Ground-state bootstrap of three planar rotors with antiferromagnetic coupling

The angles φⱼ have period 2π, and nⱼ = −i ∂/∂φⱼ has no cut-off. H = n₁² + n₂² + n₃² + V, with
  V = −2 cos φ₁ − 2 cos φ₂ + 6 cos(φ₁ − φ₃) + 6 cos(φ₁ − φ₂) + 6 cos(φ₂ − φ₃).
Bound the ground energy E₀ on both sides.

Bounds, including derived ones, are rounded outwards (lower ones down, upper ones up). Gaps and growth factors come from the printed numbers.

The ground state is invariant under (φ₁, φ₂, φ₃) → (−φ₁, −φ₂, −φ₃) and (φ₁, φ₂) → (φ₂, φ₁). For an angle θ, write i[H, θ] = 2κm with [θ, m] = i, and V′ = i[m, V]. The stationarity of m sin tθ is the recursion 2κt⟨m cos tθ m⟩ = ⟨V′ sin tθ⟩ − ½κt³⟨cos tθ⟩. For instance, at t = 1:
  θ = φ₁: κ = 1, m = n₁, V′ = 2 sin φ₁ − 6 sin(φ₁ − φ₃) − 6 sin(φ₁ − φ₂)
    ⟨m cos θ m⟩ = 0.5 − 0.25⟨cos φ₁⟩ − 1.5⟨cos φ₂⟩ − 1.5⟨cos φ₃⟩ − 0.5⟨cos 2φ₁⟩ + 1.5⟨cos(2φ₁ − φ₃)⟩ + 1.5⟨cos(2φ₁ − φ₂)⟩
  θ = φ₁ − φ₃: κ = 2, m = 0.5n₁ − 0.5n₃, V′ = sin φ₁ − 6 sin(φ₁ − φ₃) − 3 sin(φ₁ − φ₂) − 3 sin(φ₂ − φ₃)
    ⟨m cos θ m⟩ = −0.75 + 0.125⟨cos φ₃⟩ − 0.25⟨cos(φ₁ − φ₃)⟩ − 0.375⟨cos(φ₁ − φ₂)⟩ − 0.375⟨cos(φ₂ − φ₃)⟩ − 0.125⟨cos(2φ₁ − φ₃)⟩ + 0.75⟨cos(2φ₁ − 2φ₃)⟩ + 0.375⟨cos(2φ₁ − φ₂ − φ₃)⟩ + 0.375⟨cos(φ₁ + φ₂ − 2φ₃)⟩
  θ = φ₁ − φ₂: κ = 2, m = 0.5n₁ − 0.5n₂, V′ = sin φ₁ − sin φ₂ − 3 sin(φ₁ − φ₃) − 6 sin(φ₁ − φ₂) + 3 sin(φ₂ − φ₃)
    ⟨m cos θ m⟩ = −0.75 + 0.125⟨cos φ₁⟩ + 0.125⟨cos φ₂⟩ − 0.375⟨cos(φ₁ − φ₃)⟩ − 0.25⟨cos(φ₁ − φ₂)⟩ − 0.375⟨cos(φ₂ − φ₃)⟩ − 0.125⟨cos(2φ₁ − φ₂)⟩ − 0.125⟨cos(φ₁ − 2φ₂)⟩ + 0.375⟨cos(2φ₁ − φ₂ − φ₃)⟩ + 0.75⟨cos(2φ₁ − 2φ₂)⟩ + 0.375⟨cos(φ₁ − 2φ₂ + φ₃)⟩

For a real periodic F, H is the local energy ε = (H exp F)/exp F plus a positive form in the operators ∂ⱼ − ∂ⱼF. Take
  F = 0.5 cos φ₁ + 0.5 cos φ₂ − 0.9 cos(φ₁ − φ₃) − cos(φ₁ − φ₂) − 0.9 cos(φ₂ − φ₃)
  ∂₁F = −0.5 sin φ₁ + 0.9 sin(φ₁ − φ₃) + sin(φ₁ − φ₂)
  ∂₂F = −0.5 sin φ₂ − sin(φ₁ − φ₂) + 0.9 sin(φ₂ − φ₃)
  ∂₃F = −0.9 sin(φ₁ − φ₃) − 0.9 sin(φ₂ − φ₃)
  ε = −2.87 − cos φ₁ − cos φ₂ + 0.9 cos φ₃ + 0.125 cos 2φ₁ + 3.3 cos(φ₁ − φ₃) + 3.19 cos(φ₁ − φ₂) + 0.125 cos 2φ₂ + 3.3 cos(φ₂ − φ₃) − 0.45 cos(2φ₁ − φ₃) − 0.5 cos(2φ₁ − φ₂) − 0.5 cos(φ₁ − 2φ₂) − 0.45 cos(2φ₂ − φ₃) + 0.81 cos(2φ₁ − 2φ₃) + 0.9 cos(2φ₁ − φ₂ − φ₃) + cos(2φ₁ − 2φ₂) + 0.81 cos(φ₁ + φ₂ − 2φ₃) + 0.9 cos(φ₁ − 2φ₂ + φ₃) + 0.81 cos(2φ₂ − 2φ₃)
A sum of squares proves ε ≥ −8.1, so E₀ ≥ −8.1.

At level L, an operator O combines products of up to L of V's exponentials, and of up to L − 1 with one nⱼ. Every state has ⟨O†O⟩ ≥ 0, and the ground state is stationary and has ⟨O†[H, O]⟩ ≥ 0 too. The least and greatest ⟨H⟩ that they allow bound E₀, by exactly checked semidefinite duals. The gap is from the lower bound to the best trial energy, relative to the zero-point energy, E₀ − min V ≈ 4.29.

L | operators | lower, from ⟨O†O⟩ alone | lower | upper | gap | seconds
1 | 14 | −8.14 | −7.75 | none | 0.17 | 0.1
2 | 78 | −7.110 | −7.064 | −4.74 | 0.0056 | 4

Trial states give E₀ ≤ −6.24 (a product state) and E₀ ≤ −7.040 (all |nⱼ| ≤ 9). With constraints left out at level 2:

restriction | lower | distance from the best trial energy grows by
no exponential multiplies an nⱼ | −7.19 | ×6.3
only multiples of one term's angle | −7.103 | ×2.6
⟨O†[H, O]⟩ ≥ 0 only at level 1, stationarity kept | −7.104 | ×2.7
no product of two exponentials | −7.16 | ×5.0
no new operator uses φ₁ − φ₂ | −7.102 | ×2.6

The constraints bound other means too. The last two columns are uncertified.

mean of | certified at level 2, with ⟨H⟩ ≤ the trial energy | an optimum of ⟨O†O⟩ ≥ 0 at level 1 | product state
cos(φ₁ − φ₂) | [0.064, 0.154] | −0.16 | 0.012
cos(φ₁ − φ₃) | [−0.614, −0.578] | −0.54 | −0.52
cos φ₁ | [0.582, 0.623] | 0.54 | 0.60
n₁² | [0.486, 0.546] | 0.40 | 0.73
n₁n₂ | [0.059, 0.134] | 0.022 | 0 within 10⁻⁴
n₃² | [0.784, 0.854] | 0.58 | 0.88

The mean of 6 cos(φ₁ − φ₂) is provably positive, so that term is frustrated. O = −sin φ₁ + sin φ₂ + 0.2 sin(φ₁ − φ₃) − 0.5 sin(φ₁ − φ₂) − 0.2 sin(φ₂ − φ₃) has zero mean, ⟨O[H, O]⟩ ≤ 2.304 and ⟨O²⟩ ≥ 2.866, so E₁ − E₀ ≤ 0.804 (diagonalization gives 0.647). The harmonic approximation min V + ½Σω, with min V ≈ −11.333 and ω ≈ 1.31, 3.65, 5.00, gives −6.353, which is provably too high.